Temple and Schur bounds for Ni₃Fe₂ as an edge-capped cubane

Sites 1, 2 are Fe³⁺ (s = 5/2); sites 3, 4, 5 are Ni²⁺ (s = 1). H = Σ J Sᵢ·Sⱼ over 8 bonds (model values, cm⁻¹):
J = 45 on 2–3
J = 40 on 1–3, 1–4, 1–5, 2–4, 2–5
J = 25 on 1–2
J = −4 on 3–4
Bound E(S), the lowest energy of total spin S, and find the ground state's spin.

Bounds are rounded outwards (lower ones down, upper ones up), and the squared elements w and the terms of Schur's sum are rounded up. Errors and differences come from the printed numbers.

With S(…) summing spins, H is H₀ = 25 S₁·S₂ − 4 S₃·S₄ + 40 S(1,2)·S(3,4,5) plus V = 5 S₂·S₃. If S(1,2), S(3,4) and S(3,4,5) have spins a, b and c, H₀ has Kambe's levels ε = −7.5 a(a+1) − 2 b(b+1) − 20 c(c+1) + 20 S(S+1) − 210.75. Also 5 S₂·S₃ ≥ −5×1×(5/2 + 1) = −17.5.

By Weyl, a sector's nth level is at least its nth ε − 17.5; ρ is this bound for n = 2. Its first Kambe state has ⟨H⟩ = η ≥ E, where each bond of V adds J × projection factors × the dot product of the groups it joins. V's squared elements w to other states follow from 6j symbols, and only nonzero ones are listed. Temple gives E ≥ η − Σw/(ρ − η) if η < ρ. The Schur complement gives E ≥ L if L < ρ and Σ w/(ε − 17.5 − L) ≤ η − L.

S = 1, 19 multiplets: (a, b, c) = (4, 2, 3) at ε = −572.75, (3, 2, 3) at −512.75, (2, 2, 3) at −467.75, (3, 2, 2) at −392.75, …
  η = −572.75 + 5×(1/2)×(1/3)×(−15) = −585.25, and ρ = −530.25.
  To (3, 2, 3) at −512.75: w = 5²×5/21 < 5.953
  To (3, 2, 2) at −392.75: w = 5²×10/21 < 11.91
  To (3, 1, 2) at −384.75: w = 5²×10/7 < 35.72
  Temple: E ≥ −585.25 − 53.583/55 ≥ −586.225.
  Schur: L = −585.621 works, as 5.953/55.371 + 11.91/175.371 + 35.72/183.371 ≤ 0.1076 + 0.068 + 0.1948 = 0.3704 ≤ 0.371.

S = 2, 25 multiplets: (a, b, c) = (5, 2, 3) at ε = −567.75, (4, 2, 3) at −492.75, (3, 2, 3) at −432.75, (2, 2, 3) at −387.75, …
  η = −567.75 + 5×(1/2)×(1/3)×(−18) = −582.75, and ρ = −510.25.
  To (4, 2, 3) at −492.75: w = 5²×11/54 < 5.093
  To (4, 2, 2) at −372.75: w = 5²×55/216 < 6.366
  To (4, 1, 2) at −364.75: w = 5²×55/72 < 19.1
  Temple: E ≥ −582.75 − 30.559/72.5 ≥ −583.172.
  Schur: L = −582.949 works, as 5.093/72.699 + 6.366/192.699 + 19.1/200.699 ≤ 0.0701 + 0.0331 + 0.0952 = 0.1984 ≤ 0.199.

Diagonalization certifies −585.58182 ≤ E(1) ≤ −585.58181. Errors from that upper end, relative to η − E ≈ −585.25 + 585.58181 = 0.33181, with Schur and Ritz keeping the lowest Kambe states exactly:
  Weyl: ≥ −590.25 (1407%)
  Temple: ≥ −586.225 (194%)
  1 state: ≥ −585.621 (12%), ≤ −585.25 (100%)
  2 states: ≥ −585.600 (5.5%), ≤ −585.343 (72%)
  3 states: ≥ −585.600 (5.5%), ≤ −585.343 (72%)
  5 states: ≥ −585.58188 (0.021%), ≤ −585.58102 (0.24%)
  9 states: ≥ −585.58184 (<0.01%), ≤ −585.58148 (0.099%)
Second-order perturbation theory, −585.25 − 5.953/60 − 11.91/180 − 35.72/188 ≈ −585.605, is too low by 7.0% of η − E.

For other spins Weyl gives E(0) ≥ −570.25 from (3, 2, 3), E(3) ≥ −465.25 from (5, 2, 3), E(4) ≥ −305.25 from (5, 2, 3), and no less for the rest. So S = 1 is lowest, by between −582.949 + 585.58181 = 2.63281 and −582.75 + 585.58182 = 2.83182 cm⁻¹.